Ising three-leg ladder, with J₁, J₂, J₃, J₄, J₅, J₆ and h

Each cell of an infinite three-leg ladder has spins a, b and c, each ±1. A prime marks a spin of the previous cell. The energy is the sum over cells of w = J₁(ab + bc) + J₂(aa′ + cc′) + J₃bb′ + J₄(ab′ + bc′) + J₅(aba′b′ + bcb′c′) + J₆(ac′ + ca′) − h(a + b + c). Bound the least energy per cell, E₀, over all sequences, for (J₁, J₂, J₃, J₄, J₅, J₆, h) = (6, 3, 6, 4, 7, 2, 2), (3, 3, 3, 3, 1, −1, 3) and (1, 1, 1, 1, −1, 1, 3).

A sequence is a walk v → v′ on 8 states, the last cell, and w(x) is the cost of appending x. For any function u, u(v′) − u(v) telescopes, so E₀ ≥ min [w + u(v′) − u(v)] over all steps. Any cycle's mean cost is an upper bound, and the best u reaches the minimum mean cycle.

For (6, 3, 6, 4, 7, 2, 2), no step is cheaper than appending +−+ to −−−, so E₀ ≥ −12 − 6 + 6 − 14 − 4 − 2 = −32. Let fₖ(v) = min [w + fₖ₋₁(v′)], with f₀ = 0, be the least cost of k steps from v.

v | w(+++) | w(++−) | w(+−+) | w(+−−) | w(−++) | w(−+−) | w(−−+) | w(−−−) | f₁ | f₂ | f₃ | f₄
+++ | 44 | 12 | −24 | −4 | 4 | −28 | −12 | 8 | −28 | −40 | −68 | −80
++− | 12 | 20 | −12 | −8 | −20 | −12 | 8 | 12 | −20 | −44 | −60 | −88
+−+ | −4 | −8 | 8 | 0 | 0 | −4 | 8 | 0 | −8 | −32 | −52 | −72
+−− | −8 | −28 | −8 | 24 | 4 | −16 | 0 | 32 | −28 | −48 | −72 | −88
−++ | 20 | −4 | −20 | 8 | 20 | −4 | −24 | 4 | −24 | −40 | −68 | −88
−+− | −12 | 4 | −8 | 4 | −4 | 12 | −4 | 8 | −12 | −40 | −52 | −80
−−+ | 0 | 4 | −16 | −16 | −12 | −8 | 24 | 24 | −16 | −44 | −64 | −88
−−− | −4 | −16 | −32 | 8 | −8 | −20 | 16 | 56 | −32 | −40 | −64 | −84

Cutting the walk into free pieces of k steps gives E₀ ≥ min fₖ/k = −32, −24, −24, −22. Karp's algorithm finds the cycle (++− −++ −−+ +−−), which gives E₀ ≤ −22, leaving gaps of 13%, 2.6%, 2.6%, 0. Gaps are relative to the full range of the energy per cell, from the minimum to the maximum mean cycle, 78. Take u = min [fₖ + 22k] over k = 0 to 4. Then no excess Δ = w + u(v′) − u(v) + 22 is negative:

v | u | Δ(+++) | Δ(++−) | Δ(+−+) | Δ(+−−) | Δ(−++) | Δ(−+−) | Δ(−−+) | Δ(−−−)
+++ | −6 | 66 | 40 | 4 | 18 | 30 | 0 | 16 | 26
++− | 0 | 28 | 42 | 10 | 8 | 0 | 10 | 30 | 24
+−+ | 0 | 12 | 14 | 30 | 16 | 20 | 18 | 30 | 12
+−− | −6 | 14 | 0 | 20 | 46 | 30 | 12 | 28 | 50
−++ | −2 | 38 | 20 | 4 | 26 | 42 | 20 | 0 | 18
−+− | 0 | 4 | 26 | 14 | 20 | 16 | 34 | 18 | 20
−−+ | 0 | 16 | 26 | 6 | 0 | 8 | 14 | 46 | 36
−−− | −10 | 22 | 16 | 0 | 34 | 22 | 12 | 48 | 78

Δ vanishes along +−− → ++− → −++ → −−+ → +−−, which repeats (++− −++ −−+ +−−), so E₀ = −2J₄ − 2J₅ = −22. No other cycle ties. A cheapest fault, …(++− −++ −−+ +−−) ++− +−− (++− −++ −−+ +−−)…, pays 8 on ++− → +−−. Now vary h ≥ 0 alone. As E₀ is concave, certificates at the crossings and limits (not shown) prove the whole table.

a ground state | E₀ | range
(++− −++ −−+ +−−) | −22 | 0 ≤ h ≤ 4
(+++ −+−) | −18 − h | 4 ≤ h ≤ 8
(+++ +−+) | −10 − 2h | 8 ≤ h ≤ 60
(+++) | 50 − 3h | h ≥ 60

For (3, 3, 3, 3, 1, −1, 3), no step is cheaper than appending −++ to ++−, so E₀ ≥ −6 + 3 − 6 − 2 − 2 − 3 = −16.

v | w(+++) | w(++−) | w(+−+) | w(+−−) | w(−++) | w(−+−) | w(−−+) | w(−−−) | f₁ | f₂ | f₃ | f₄
+++ | 12 | 6 | −10 | 0 | 0 | −6 | −6 | 4 | −10 | −18 | −34 | −46
++− | 0 | 10 | −6 | 12 | −16 | −6 | −6 | 12 | −16 | −28 | −36 | −50
+−+ | −4 | −6 | −6 | 0 | 0 | −2 | 6 | 12 | −6 | −22 | −34 | −42
+−− | −12 | −6 | −6 | 16 | −12 | −6 | 2 | 24 | −12 | −24 | −34 | −46
−++ | 6 | −4 | −12 | −6 | 10 | 0 | 0 | 6 | −12 | −20 | −34 | −46
−+− | −6 | 0 | −8 | 6 | −6 | 0 | 0 | 14 | −8 | −18 | −30 | −42
−−+ | −6 | −12 | −12 | −10 | 6 | 0 | 16 | 18 | −12 | −28 | −40 | −48
−−− | −14 | −12 | −12 | 6 | −6 | −4 | 12 | 30 | −14 | −28 | −40 | −48

So E₀ ≥ min fₖ/k = −16, −14, −40/3, −25/2. Karp's algorithm finds the cycle (++− −++ +−+), which gives E₀ ≤ −34/3, leaving gaps of 11%, 6.5%, 4.8%, 2.8%. Gaps are relative to the full range, 124/3. Take u = min [fₖ + (34/3)k] over k = 0 to 4. Then no excess Δ = w + u(v′) − u(v) + 34/3 is negative:

v | u | Δ(+++) | Δ(++−) | Δ(+−+) | Δ(+−−) | Δ(−++) | Δ(−+−) | Δ(−−+) | Δ(−−−)
+++ | −2/3 | 70/3 | 38/3 | 2 | 32/3 | 34/3 | 6 | 0 | 10
++− | −16/3 | 16 | 64/3 | 32/3 | 82/3 | 0 | 32/3 | 14/3 | 68/3
+−+ | 0 | 20/3 | 0 | 16/3 | 10 | 32/3 | 28/3 | 34/3 | 52/3
+−− | −4/3 | 0 | 4/3 | 20/3 | 82/3 | 0 | 20/3 | 26/3 | 92/3
−++ | −2/3 | 52/3 | 8/3 | 0 | 14/3 | 64/3 | 12 | 6 | 12
−+− | 0 | 14/3 | 6 | 10/3 | 16 | 14/3 | 34/3 | 16/3 | 58/3
−−+ | −6 | 32/3 | 0 | 16/3 | 6 | 68/3 | 52/3 | 82/3 | 88/3
−−− | −6 | 8/3 | 0 | 16/3 | 22 | 32/3 | 40/3 | 70/3 | 124/3

Δ vanishes along +−+ → ++− → −++ → +−+, which repeats (++− −++ +−+), so E₀ = (2J₆ − 2J₁ − 2J₂ − J₃ − 2J₄ − 2J₅ − 3h)/3 = −34/3. No other cycle ties. A cheapest fault, …(++− −++ +−+) ++− −++ ++− −++ +−+ (++− −++ +−+)…, pays 8/3 on −++ → ++−. Now vary h ≥ 0 alone.

a ground state | E₀ | range
(++− −−+) | −9 | 0 ≤ h ≤ 2/3
(++− −++ +−+) | (−25 − 3h)/3 | 2/3 ≤ h ≤ 22/3
(+++ +−+) | −1 − 2h | 22/3 ≤ h ≤ 22
(+++) | 21 − 3h | h ≥ 22

For (1, 1, 1, 1, −1, 1, 3), no step is cheaper than appending +++ to −−−, so E₀ ≥ 2 − 2 − 1 − 2 − 2 − 2 − 9 = −16.

v | w(+++) | w(++−) | w(+−+) | w(+−−) | w(−++) | w(−+−) | w(−−+) | w(−−−) | f₁ | f₂ | f₃ | f₄
+++ | −2 | 0 | 0 | 2 | −2 | 0 | 0 | 2 | −2 | −14 | −16 | −28
++− | −6 | −4 | −4 | 6 | −2 | 0 | 0 | 10 | −6 | −10 | −20 | −24
+−+ | −2 | −4 | −4 | 2 | −2 | −4 | 4 | 10 | −4 | −14 | −18 | −28
+−− | −10 | −4 | −4 | 2 | −6 | 0 | 8 | 14 | −10 | −12 | −24 | −26
−++ | −4 | 2 | −6 | 0 | −4 | 2 | 2 | 8 | −6 | −10 | −20 | −24
−+− | −8 | −2 | −10 | 4 | −4 | 2 | 2 | 16 | −10 | −14 | −24 | −28
−−+ | −8 | −6 | −6 | 4 | 0 | 2 | 2 | 12 | −8 | −12 | −22 | −26
−−− | −16 | −6 | −6 | 4 | −4 | 6 | 6 | 16 | −16 | −18 | −30 | −32

So E₀ ≥ min fₖ/k = −16, −9, −10, −8. Karp's algorithm finds the cycle (+++ −−−), which gives E₀ ≤ −7, leaving gaps of 39%, 8.7%, 13%, 4.3%. Gaps are relative to the full range, 23. Take u = min [fₖ + 7k] over k = 0 to 4. Then no excess Δ = w + u(v′) − u(v) + 7 is negative:

v | u | Δ(+++) | Δ(++−) | Δ(+−+) | Δ(+−−) | Δ(−++) | Δ(−+−) | Δ(−−+) | Δ(−−−)
+++ | 0 | 5 | 7 | 7 | 6 | 5 | 4 | 6 | 0
++− | 0 | 1 | 3 | 3 | 10 | 5 | 4 | 6 | 8
+−+ | 0 | 5 | 3 | 3 | 6 | 5 | 0 | 10 | 8
+−− | −3 | 0 | 6 | 6 | 9 | 4 | 7 | 17 | 15
−++ | 0 | 3 | 9 | 1 | 4 | 3 | 6 | 8 | 6
−+− | −3 | 2 | 8 | 0 | 11 | 6 | 9 | 11 | 17
−−+ | −1 | 0 | 2 | 2 | 9 | 8 | 7 | 9 | 11
−−− | −9 | 0 | 10 | 10 | 17 | 12 | 19 | 21 | 23

Δ vanishes along −−− → +++ → −−−, which repeats (+++ −−−), so E₀ = 2J₁ − 2J₂ − J₃ − 2J₄ + 2J₅ − 2J₆ = −7. The only other such cycle, (+−+ −+−), shares no state with it, so there is no residual entropy. Now vary h ≥ 0 alone.

a ground state | E₀ | range
(+++ −−−) | −7 | 0 ≤ h ≤ 14/3
(+++) | 7 − 3h | h ≥ 14/3